Temple's bound for LiH³⁺ as a diatomic

Nuclei 1,2, of charges 3, 1, are fixed on the z axis at 0 and 1. An electron in ℝ³, at distances r₁, r₂ from them, has H = −½Δ − 3/r₁ − 1/r₂ in atomic units. We enclose its ground energy E from a trial function's mean ⟨H⟩ and variance σ².

Bounds are rounded outwards (lower ones down, upper ones up), and gaps come from the printed numbers. Each basis's ⟨H⟩ and Eckart's numerator are rounded up, and ρ and Eckart's denominator down.

The point group is C∞v, and no two sites are equivalent. The distances, which the sums use unrounded, are
site | to 1 | to 2 | others' charge/distance, summed | ⟨H⟩ in its 1s orbital
1 | 0 | 1 | 1.00 | −5.49
2 | 1 | 0 | 3.00 | −2.69

The ground state has no node, so the group leaves it unchanged, and all trial functions below are invariant too. If ρ is at most the next level of that symmetry, then ⟨(H−E)(H−ρ)⟩ ≥ 0, so E ≥ ⟨H⟩ − σ²/(ρ − ⟨H⟩) once ⟨H⟩ < ρ. Birman–Schwinger with N Sturmian shells on each of the 2 sites and a bounded tail certifies these floors under the first three such levels:
N | lowest | second | third | time
2 | −5.74 | −2.45 | −1.73 | 10 ms
4 | −5.58 | −2.34 | −1.65 | 10 ms
6 | −5.55 | −2.32 | −1.63 | 10 ms
8 | −5.54 | −2.32 | −1.63 | 10 ms
12 | −5.53 | −2.31 | −1.62 | 40 ms
20 | −5.523 | −2.307 | −1.615 | 0.2 s
So take ρ = −2.31.

As a first trial function u, add up
3e^(−r₁²) + 10e^(−5r₁²) + 7e^(−30r₁²);
e^(−5r₂²).
With T = −½Δ and V = T − H, normalized u has ⟨T⟩ = 4.52, ⟨V⟩ = 9.98, ‖Tu‖² = 76.5, 2⟨Tu,Vu⟩ = 201.6 and ⟨V²⟩ = 173.6. So ⟨H⟩ is in [−5.46, −5.45] and σ² = ‖Hu‖² − ⟨H⟩² ≈ 76.5 − 201.6 + 173.6 − 29.7, from unrounded integrals, is at most 18.9, which gives E ≥ −5.46 − 18.9/3.14 ≥ −11.5.

Now give each site Gaussians with exponents 0.25×2.5ʲ, j = 0–31 for s, 1–10 for p, 1–6 for d and 2–4 for f, and keep their combinations of that symmetry; the interval integrals take 0.6 s. Temple uses the Ritz vector, and Lehmann's bound is Temple's maximized over the basis, which grows in j or in angular momentum, whichever gives the smaller σ². The split is the percentage of σ² within 0.04 of a site, from 0.04 to 0.4, and beyond 0.4 (uncertified).
basis | size | ⟨H⟩ | σ² ≤ | split | Temple | Lehmann | its gap/(−E)
s, j≤3 | 8 | −5.167 | 21.2 | 42/52/6 | −12.59 | −7.47 | 42%
s, j≤6 | 14 | −5.500 | 14.1 | 88/11/1 | −9.93 | −6.88 | 25%
s, j≤10 | 22 | −5.510 | 2.82 | 97/1/2 | −6.40 | −6.11 | 11%
s, j≤15 | 32 | −5.510 | 0.369 | 77/8/15 | −5.63 | −5.62 | 2.0%
s, j≤20 | 42 | −5.5105 | 0.113 | 26/25/49 | −5.546 | −5.537 | 0.48%
sp, j≤20 | 62 | −5.5207 | 0.0355 | 82/6/12 | −5.532 | −5.532 | 0.20%
sp, j≤25 | 72 | −5.52071 | 0.00936 | 34/21/45 | −5.5237 | −5.5232 | 0.045%
spd, j≤25 | 84 | −5.52095 | 0.00350 | 85/4/11 | −5.5221 | −5.5220 | 0.019%
spd, j≤31 | 96 | −5.520955 | 0.000770 | 30/19/51 | −5.52120 | −5.52116 | 0.0037%
spdf, j≤31 | 102 | −5.520962 | 0.000457 | 45/13/42 | −5.52111 | −5.52110 | 0.0025%
In the last row Temple's bound is 0.000457/3.21 ≈ 0.00014 under ⟨H⟩, and beats the Sturmian floor −5.523.

Raising the top exponent from 2384 to 232831 divides σ² by 7.6 and lifts Temple's bound by 0.77, while the unrounded ⟨H⟩ moves by 4×10⁻⁵. A missing cusp costs variance in proportion to (charge × ψ)² at the site. The best ψ has |ψ| = 2.9 at {1} and |ψ| = 0.29 at {2}, which, counting every site, predicts shares of 100% and <1%; within 0.04 of the sites, the row s, j≤10 has 100% and <1%. In the row s, j≤3, Lehmann's vector cuts Temple's error, measured from −5.520962, 3.6-fold although only 34% of it is the wanted state; 47% is the last row's second Ritz state, at −2.31.

Leaving out some of the 102 functions moves the two unrounded bounds as follows:
left out | ⟨H⟩ rises by | Lehmann falls by
j>10 | 4.3×10⁻⁵ | 0.14
exponents up to 0.625 | 0.0050 | 0.0038
p | 0.0072 | 0.0014
d | 0.00021 | 0.0010
f | 6.5×10⁻⁶ | 6.7×10⁻⁵
those on {1} | 0.92 | 0.95
those on {2} | 0.0026 | 0.0045

With ρ = −2.45 from N = 2, Temple's last gap would be 0.00015 in place of 0.00014. Lehmann's method with two levels under ρ = −1.62 gives E ≥ −5.52107. Its floor for the second level of this symmetry, with the second Ritz value, puts that level in [−2.3065, −2.3054], which is [3.2144, 3.2157] above E. By Eckart's inequality, at most (⟨H⟩ − E)/(ρ − E) ≤ 0.00011/3.21 ≤ 3.5×10⁻⁵ of the last Ritz vector's squared norm lies outside the true state. Altogether −5.52107 ≤ E ≤ −5.520962.